Zero-point energy of ⁷Li¹²C from local energies

The ⁴Σ⁻ state of ⁷Li¹²C, not rotating and with electron spin ignored, is modelled in cm⁻¹ on the whole line by

H = −5.483 d²/dx² + V, V = 22200y² − 1900y³ + 1700y⁴, y = 1 − e⁻ˣ < 1.

Here x = 1.2(r − 1.888) for a bond length r in Å, and the reduced mass 4.4274 u gives the kinetic coefficient K = 5.483. V was fitted to CCSD(T)/def2-TZVPP energies from 1.53 to 2.57 Å (rms error 5 cm⁻¹ about its unrounded minimum) and made to keep a single well outside that range; the rounded numbers define H.

Enclose the lowest eigenvalue E₀, and test the spectroscopic formulas for ⁷Li¹²C against it. All claims are about this model, not about experiment.

Bounds, including any figure marked "at least", are rounded outwards (lower ones down, upper ones up). Slacks and percentages come from the printed numbers.

Expanding, V = 22200(x² − 1.086x³ + 0.7883x⁴ + …). Perturbation theory then gives levels Y₀₀ + ωₑ(v + ½) − ωₑxₑ(v + ½)², with ωₑ = 2√(5.483·22200) = 697.77532, ωₑxₑ = 5.63240 and Dunham's constant Y₀₀ = 0.20732.

A Morse curve D(y − η)² has levels (2v + 1)√(KD)(1 − η) − K(v + ½)². With D = 21680 and η = 0.00015, V minus that curve is about −0.0004878 + 6.504y + 520y² − 1900y³ + 1700y⁴, which is at least −0.03 (lowest at y = −0.006). So

E₀ ≥ √(5.483·21680)·0.99985 − 5.483/4 − 0.03 ≥ 343.3.

For A = d/dx + W(y), H = K A†A + U with U = V − KW² + K(1 − y)dW/dy, so E₀ ≥ min U. A linear W repeats the Morse comparison. A term wy² in W would cancel the −1900y³ at w ≈ −2.72, and keeps U bounded below for |w| < √(1700/5.483) = 17.6. Take

W = −0.54264 + 63.69y − 2.71y²,
U ≈ 347.598 + 0.06296y − 27.74y² − 7.269y³ + 1660y⁴.

U has minima 347.482 at y = −0.090 and 347.482 at y = 0.093, so E₀ ≥ 347.48. That removes 95% of the Morse bound's slack. It is still 0.20 under the best upper bound below, 347.684239. In an uncertified grid solution the discarded K⟨A†A⟩ accounts for 0.00031 cm⁻¹, and the rest is the mean of U above the bound.

From above, take φ = exp(−63.23x − 63.8e⁻ˣ). Integrating by parts, 127.6⟨yⁿ⁺¹⟩ = (1.14 − n)⟨yⁿ⟩ + n⟨yⁿ⁻¹⟩, so ⟨y⟩ = 0.008934, ⟨y²⟩ = 0.0078467930, ⟨y³⟩ = 8.7148×10⁻⁵ and ⟨y⁴⟩ = 0.00018322. The kinetic energy is 5.483·63.23/2, and

E₀ ≤ ⟨H⟩ ≈ 173.34505 + 174.19880 − 0.16558 + 0.31147, at most 347.6898.

The local energy Hφ/φ ≈ 348.03 + 48.97y − 118.2y² − 1900y³ + 1700y⁴ has variance σ² = 11.859. Also V ≥ 21700(y − 0.0004)² − 1, which puts E₁ above 1021. Temple's inequality, E₀ ≥ ⟨H⟩ − σ²/(E₁ − ⟨H⟩), then lowers ⟨H⟩ by 11.859/(1021 − 347.6898) ≈ 0.01761, to E₀ ≥ 347.6721.

Now multiply φ by a polynomial F(y). Any positive ψ gives Barta's bound E₀ ≥ min Hψ/ψ, which is the factorization with W = −ψ′/ψ; a linear program chooses F for it. Temple's bound uses the F of lowest energy (Ritz's). Each slack is the distance below 347.684239, relative to the anharmonic shift |E₀ − ωₑ/2| = 1.20.

degree ≤ | Barta | slack | Temple | slack | Ritz (upper) | time
0 | 23.9 | 27000% | 347.6721 | 1.0% | 347.6898 | 200 ms
2 | 78.7 | 22400% | 347.672 | 1.0% | 347.6897 | 400 ms
4 | none better | – | 347.684237 | 0.00017% | 347.684239 | 500 ms
6 | none better | – | 347.684238 | 8.3×10⁻⁵% | 347.684239 | 800 ms
8 | none better | – | 347.684238 | 8.3×10⁻⁵% | 347.684239 | 4.3 s

As x → ∞ (y → 1) the local energy tends to V(1) − Kp² = 22000 − 5.483·63.23² = 78.7856093 for every F that is positive at y = 1, because φ decays faster than the true state. No Barta bound of this form can pass that value.

No Barta bound in the table passes Temple's for φ alone. For ⁷Li¹²C the best enclosure is 347.684238 ≤ E₀ ≤ 347.684239 cm⁻¹. Hence ωₑ/2 = 348.89 is too high by at least 1.2, ωₑ/2 − ωₑxₑ/4 = 347.480 is too low by at least 0.20 and ωₑ/2 − ωₑxₑ/4 + Y₀₀ = 347.68688 is too high by at least 0.0026.

Gaps and ratios use the printed bounds unless stated. Intermediate decimals and uncertified values are each rounded from full precision. The final lower bound is the table's at degree 6, and the worked certificates are lower rungs.